Bounds on LiHe₂H⁶⁺ (line, R = 2 bohr) carried over from other molecules

Two electrons move in the continuum around fixed nuclei: He(1), He(2), Li and H lie on a line in that order, with spacing R, where R = 2. In atomic units Ĥ = h₁ + h₂ + 1/r₁₂, with h = −∇²/2 − 2/r_He(1) − 2/r_He(2) − 3/r_Li − 1/r_H. Energies omit the nuclear repulsion, 3/2 + 4/2 + 6/2 + 2/4 + 6/4 + 2/6 ≈ 8.833. The point group is C∞v, of whose rotations about the z axis only multiples of 45° are used to sort the states. How well do certified results for other charges and sizes bound the energy E of its lowest singlet and triplet, with no new integral?

Bounds are rounded outwards (lower ones down, upper ones up), with L/κ and its weighted sum rounded down and the cost of missing charge up. Percentages come from the printed numbers.

Let another molecule have the certified lower bound L, and fit on some of these centres when enlarged κ times. Scaling gives κT − ΣZ/r + 1/r₁₂ ≥ L/κ with its charges Z, where T is the kinetic energy. From a library of solved molecules of comparable charge and size, a linear program picks some, with weights w that use no more repulsion than Ĥ has (Σw ≤ 1), and leave a share t = 1 − Σwκ ≥ 0 of T. If charges totalling z are missing once w is rounded down, they and tT are bounded like a hydrogenic atom, which costs z²/t for singlets and 5z²/(8t) for triplets. Then E is at least Σ wL/κ less that cost. Each row names a molecule, its charges and the centres that it is put on, and κ is the first two centres' distance here over that in the molecule (rounded up if irrational).

singlets of diatomics | L | κ | Z at He(1) | Z at He(2) | Z at Li | Z at H | L/κ | w
Be₂⁶⁺ (4, 4) on He(1), He(2) | −18.805 | 2/2.5 = 0.8 | 4 | 4 | 0 | 0 | −23.507 | 0.25
Be₂⁶⁺ (4, 4) on He(1), Li | −18.805 | 4/2.5 = 1.6 | 4 | 0 | 4 | 0 | −11.754 | 0.25
Be₂⁶⁺ (4, 4) on He(2), Li | −18.805 | 2/2.5 = 0.8 | 0 | 4 | 4 | 0 | −23.507 | 0.25
Be₂⁶⁺ (4, 4) on Li, H | −18.805 | 2/2.5 = 0.8 | 0 | 0 | 4 | 4 | −23.507 | 0.25
weighted sum |  | 1 | 2 | 2 | 3 | 1 | −20.5688 | 1

No charge is missing, so E ≥ −20.5688.

singlets of up to three centres | L | κ | Z at He(1) | Z at He(2) | Z at Li | Z at H | L/κ | w
Be₃¹⁰⁺ (4, 4, 4) on He(1), He(2), Li | −27.140 | 2/1.25 = 1.6 | 4 | 4 | 4 | 0 | −16.963 | 0.5
Be₂⁶⁺ (4, 4) on Li, H | −18.805 | 2/2.5 = 0.8 | 0 | 0 | 4 | 4 | −23.507 | 0.25
weighted sum |  | 1 | 2 | 2 | 3 | 1 | −14.3583 | 0.75

No charge is missing, so E ≥ −14.3583.

singlets of up to four centres | L | κ | Z at He(1) | Z at He(2) | Z at Li | Z at H | L/κ | w
BeLiHe⁷⁺ (4, 2, 3) on Li, He(2), He(1) | −18.381 | 2/1.5 = 4/3 | 3 | 2 | 4 | 0 | −13.786 | 0.125
BeLiHe⁷⁺ (4, 3, 2) on Li, He(2), He(1) | −19.174 | 2/1.5 = 4/3 | 2 | 3 | 4 | 0 | −14.381 | 0.0625
Be₃¹⁰⁺ (4, 4, 4) on He(1), He(2), Li | −27.140 | 2/1.25 = 1.6 | 4 | 4 | 4 | 0 | −16.963 | 0.125
LiHeH₂⁵⁺ (1, 3, 2, 1) on H, Li, He(2), He(1) | −10.090 | 2/2.5 = 0.8 | 1 | 2 | 3 | 1 | −12.613 | 0.375
He₃H⁵⁺ (2, 2, 1, 2) on H, Li, He(2), He(1) | −6.536 | 2/2.5 = 0.8 | 2 | 1 | 2 | 2 | −8.170 | 0.3125
weighted sum |  | 1 | 2 | 2 | 3 | 1 | −12.0255 | 1

No charge is missing, so E ≥ −12.0255. From above, the library's best singlet trial function for this shape, that of HeH₃³⁺ (1, 2, 1, 1) on H, Li, He(2), He(1), with κ = 2/3, has T ≤ 2.865, 1/r₁₂ ≤ 0.925 and Σ1/r ≥ 0.669 at H, 3.334 at Li, 0.694 at He(2) and 0.338 at He(1), so E ≤ 2.865/(2/3)² + (0.925 − 0.669 − 3·3.334 − 2·0.694 − 2·0.338)/(2/3) ≤ −11.268.

triplets of diatomics | L | κ | Z at He(1) | Z at He(2) | Z at Li | Z at H | L/κ | w
BeLi⁵⁺ (4, 3) on He(1), He(2) | −14.909 | 2/2.5 = 0.8 | 4 | 3 | 0 | 0 | −18.637 | 0.355
BeLi⁵⁺ (4, 3) on Li, He(2) | −14.909 | 2/2.5 = 0.8 | 0 | 3 | 4 | 0 | −18.637 | 0.31
BeLi⁵⁺ (4, 3) on Li, H | −14.909 | 2/2.5 = 0.8 | 0 | 0 | 4 | 3 | −18.637 | 0.025
BLi⁶⁺ (5, 3) on Li, H | −19.815 | 2/2.5 = 0.8 | 0 | 0 | 5 | 3 | −24.769 | 0.076
B₂⁸⁺ (5, 5) on He(1), Li | −29.508 | 4/2 = 2 | 5 | 0 | 5 | 0 | −14.754 | 0.115
C₂¹⁰⁺ (6, 6) on Li, H | −43.352 | 2/1.5 = 4/3 | 0 | 0 | 6 | 6 | −32.514 | 0.115
weighted sum |  | 7471/7500 | 1.995 | 1.995 | 2.985 | 0.993 | −20.1778 | 0.996

With z = 0.005 + 0.005 + 0.015 + 0.007 and t = 29/7500, E ≥ −20.1778 − 0.1656 = −20.3434.

triplets of up to three centres | L | κ | Z at He(1) | Z at He(2) | Z at Li | Z at H | L/κ | w
Be₃¹⁰⁺ (4, 4, 4) on He(1), He(2), Li | −26.610 | 2/1.25 = 1.6 | 4 | 4 | 4 | 0 | −16.632 | 0.5
Be₂⁶⁺ (4, 4) on Li, H | −18.805 | 2/2.5 = 0.8 | 0 | 0 | 4 | 4 | −23.507 | 0.25
weighted sum |  | 1 | 2 | 2 | 3 | 1 | −14.1928 | 0.75

No charge is missing, so E ≥ −14.1928.

triplets of up to four centres | L | κ | Z at He(1) | Z at He(2) | Z at Li | Z at H | L/κ | w
Be₃¹⁰⁺ (4, 4, 4) on He(1), He(2), Li | −26.610 | 2/1.25 = 1.6 | 4 | 4 | 4 | 0 | −16.632 | 2/17
BHe₂⁷⁺ (5, 2, 2) on Li, He(2), He(1) | −20.506 | 2/1.5 = 4/3 | 2 | 2 | 5 | 0 | −15.380 | 3/17
LiHeH₂⁵⁺ (2, 1, 3, 1) on He(1), He(2), Li, H | −8.648 | 2/2.5 = 0.8 | 2 | 1 | 3 | 1 | −10.810 | 4/17
He₃H⁵⁺ (2, 2, 2, 1) on He(1), He(2), Li, H | −7.023 | 2/2.5 = 0.8 | 2 | 2 | 2 | 1 | −8.779 | 3/17
He₃H⁵⁺ (2, 2, 2, 1) on H, Li, He(2), He(1) | −7.023 | 2/2.5 = 0.8 | 1 | 2 | 2 | 2 | −8.779 | 4/17
He₄⁶⁺ (2, 2, 2, 2) on He(1), He(2), Li, H | −8.578 | 2/2 = 1 | 2 | 2 | 2 | 2 | −8.578 | 1/17
weighted sum |  | 1 | 2 | 2 | 3 | 1 | −11.3339 | 1

No charge is missing, so E ≥ −11.3339. From above, the library's best triplet trial function for this shape, that of HeH₃³⁺ (1, 2, 1, 1) on H, Li, He(2), He(1), with κ = 2/3, has T ≤ 2.555, 1/r₁₂ ≤ 0.309 and Σ1/r ≥ 0.501 at H, 2.315 at Li, 1.314 at He(2) and 0.580 at He(1), so E ≤ 2.555/(2/3)² + (0.309 − 0.501 − 3·2.315 − 2·1.314 − 2·0.580)/(2/3) ≤ −10.638.

Solving this system directly shows the losses. In brackets is each bound's distance from the direct upper bound, relative to the ionization energy (the ion's ground energy, from a separate trial function, less this level's upper bound: −6.507 + 11.332 = 4.825 for ¹Σ⁺, −6.507 + 10.762 = 4.255 for ³Σ⁺):

spin | direct enclosure | direct, without electron repulsion | carried lower bounds | carried upper bound
singlet | [−11.3327248, −11.3326329] | −13.020 (35%) | −20.5688 (191%), −14.3583 (63%), −12.0255 (14%) | −11.268 (1.3%)
triplet | [−10.763148, −10.762941] | −11.263 (12%) | −20.3434 (225%), −14.1928 (81%), −11.3339 (13%) | −10.638 (2.9%)